The one-dimensional exponential model of [He–He–H]³⁺

Two electrons on a continuous line repel by w(r) = exp(−r/2), in atomic units. Fixed nuclei of charges 2, 2 and 1 at x = −2, 0 and 2 attract each with v(x) = −2 exp(−|x + 2|/2) − 2 exp(−|x|/2) − exp(−|x − 2|/2). E is the lowest singlet, and E′ the second singlet. Nuclear repulsion is not included.

Bounds, including those on v, orbital energies and Onsager's cost, are rounded outwards (lower ones down, upper ones up). Gaps and the percentage recovered come from the printed numbers.

Cutting the line at ±8 with Neumann conditions can only lower E, and v ≥ −0.143 outside. With one or two electrons out there, their repulsion dropped and the rest bounded as below, the energy is at least −2.560 − 0.143 = −2.703 or −2 × 0.143 = −0.286. So a lower bound for |x| < 8 holds on the whole line, up to −2.703.

At the nuclei, v(−2) = −2 − 2 exp(−1) − exp(−2) = −2.871, v(0) = −2 exp(−1) − 2 − exp(−1) = −3.104 and v(2) = −2 exp(−2) − 2 exp(−1) − 1 = −2.006. Inside the cuts, orbitals 1 to 4 have energies of at least −2.560, −2.009, −1.454, −0.961. Dropping w gives E ≥ −2 × 2.560 = −5.120.

Onsager: w is positive definite, so the two electrons with countercharges 0.7, 0.9 and 0.2 at −2, 0 and 2 have energy ≥ 0, self-terms included. In place of their repulsion, v becomes −1.3 exp(−|x + 2|/2) − 1.1 exp(−|x|/2) − 0.8 exp(−|x − 2|/2), at a cost of ½(2 + 0.7² + 0.9² + 0.2²)w(0) + 0.81w(2) + 0.14w(4) ≤ 1.987. The new levels inside the cuts give E ≥ −2 × 1.537 − 1.987 = −5.061, recovering 10% of w's effect (about 0.590).

A preliminary trial state gives E ≤ −4.52. Bazley's inequality w ≥ P[P(w + c)⁻¹P]⁻¹P − c holds for any projection P and shift c > 0. If P keeps the orbital products with energy under the cutoff −4.52 + c, all others stay at or above −4.52, and a finite matrix gives the bound. For the orbitals (1,1) alone, ⟨w⟩ ≈ 0.629 would become 1/0.9223 − 0.5 ≈ 0.584 at c = 0.5. The cutoff −4.02 keeps (1,1) and (1,2), where 1/(w + 0.5) ≈ [[0.922, −0.011], [−0.011, 0.915]]. From unrounded entries and orbital energies, H becomes [[−4.534, 0.014], [0.014, −3.975]], which gives −4.535. The best trial state's main configurations in the first eight orbitals have these uncertified weights.
orbitals | energy | in that matrix's lowest state | in the best trial state
(1,1) | −2 × 2.560 = −5.120 | 0.9994 | 0.9599
(2,2) | −2 × 2.009 = −4.018 | left out | 0.0203
(1,3) | −2.560 − 1.454 = −4.014 | left out | 0.0180
(1,2) | −2.560 − 2.009 = −4.569 | 0.0006 | 0.0005
(1,4) | −2.560 − 0.961 = −3.521 | left out | 0.0004
(2,4) | −2.009 − 0.961 = −2.970 | left out | 0.0003
(3,3) | −2 × 1.454 = −2.908 | left out | 0.0002
all others | – | under 0.0005 | 0.0004

Rayleigh–Ritz with walls at ±8 gives upper bounds, and gaps are relative to w's effect, 0.590.
c | cutoff | Neumann states | lower | upper | gap | time
0.5 | −4.02 | 2 | −4.535 | −4.490 | 7.6% | 20 ms
1.5 | −3.02 | 7 | −4.5306 | −4.5276 | 0.51% | 30 ms
3 | −1.52 | 27 | −4.52987 | −4.52922 | 0.11% | 30 ms
5 | 0.48 | 68 | −4.52970 | −4.52947 | 0.039% | 40 ms
10 | 5.48 | 178 | −4.529624 | −4.529574 | 0.0085% | 50 ms
30 | 25.48 | 601 | −4.5296051 | −4.5295996 | 0.00093% | 0.35 s
So −4.5296051 ≤ E ≤ −4.5295996. The trial state has ⟨w⟩ ≈ 0.544 and largest natural occupations 1.957, 0.042, 0.001, under 0.001, with 0.73, 1.14 and 0.13 electrons nearest to x = −2, 0 and 2.

The same method encloses the other state.
state | bound without w (inside the cuts) | main orbitals and weight | lower | upper | minus E
second singlet | −4.569 | (1,2), 95% | −3.9737928 | −3.9737868 | [0.5558068, 0.5558183]

Moving the three nuclei gives:
spacings | nuclear repulsion | that plus E | E′ − E
1, 1 | 6w(1) + 2w(2) = 4.3749 | [−1.31325, −1.31323] | [0.93264, 0.93267]
1.5, 1.5 | 6w(1.5) + 2w(3) = 3.2805 | [−1.79372, −1.79370] | [0.71033, 0.71037]
2, 2 | 6w(2) + 2w(4) = 2.47794721 | [−2.0516579, −2.0516523] | [0.5558068, 0.5558183]
2.5, 2.5 | 6w(2.5) + 2w(5) = 1.8832 | [−2.19030, −2.19028] | [0.44696, 0.44700]
3.5, 3.5 | 6w(3.5) + 2w(7) = 1.1030 | [−2.32708, −2.32706] | [0.33783, 0.33788]
The total falls at each step outwards.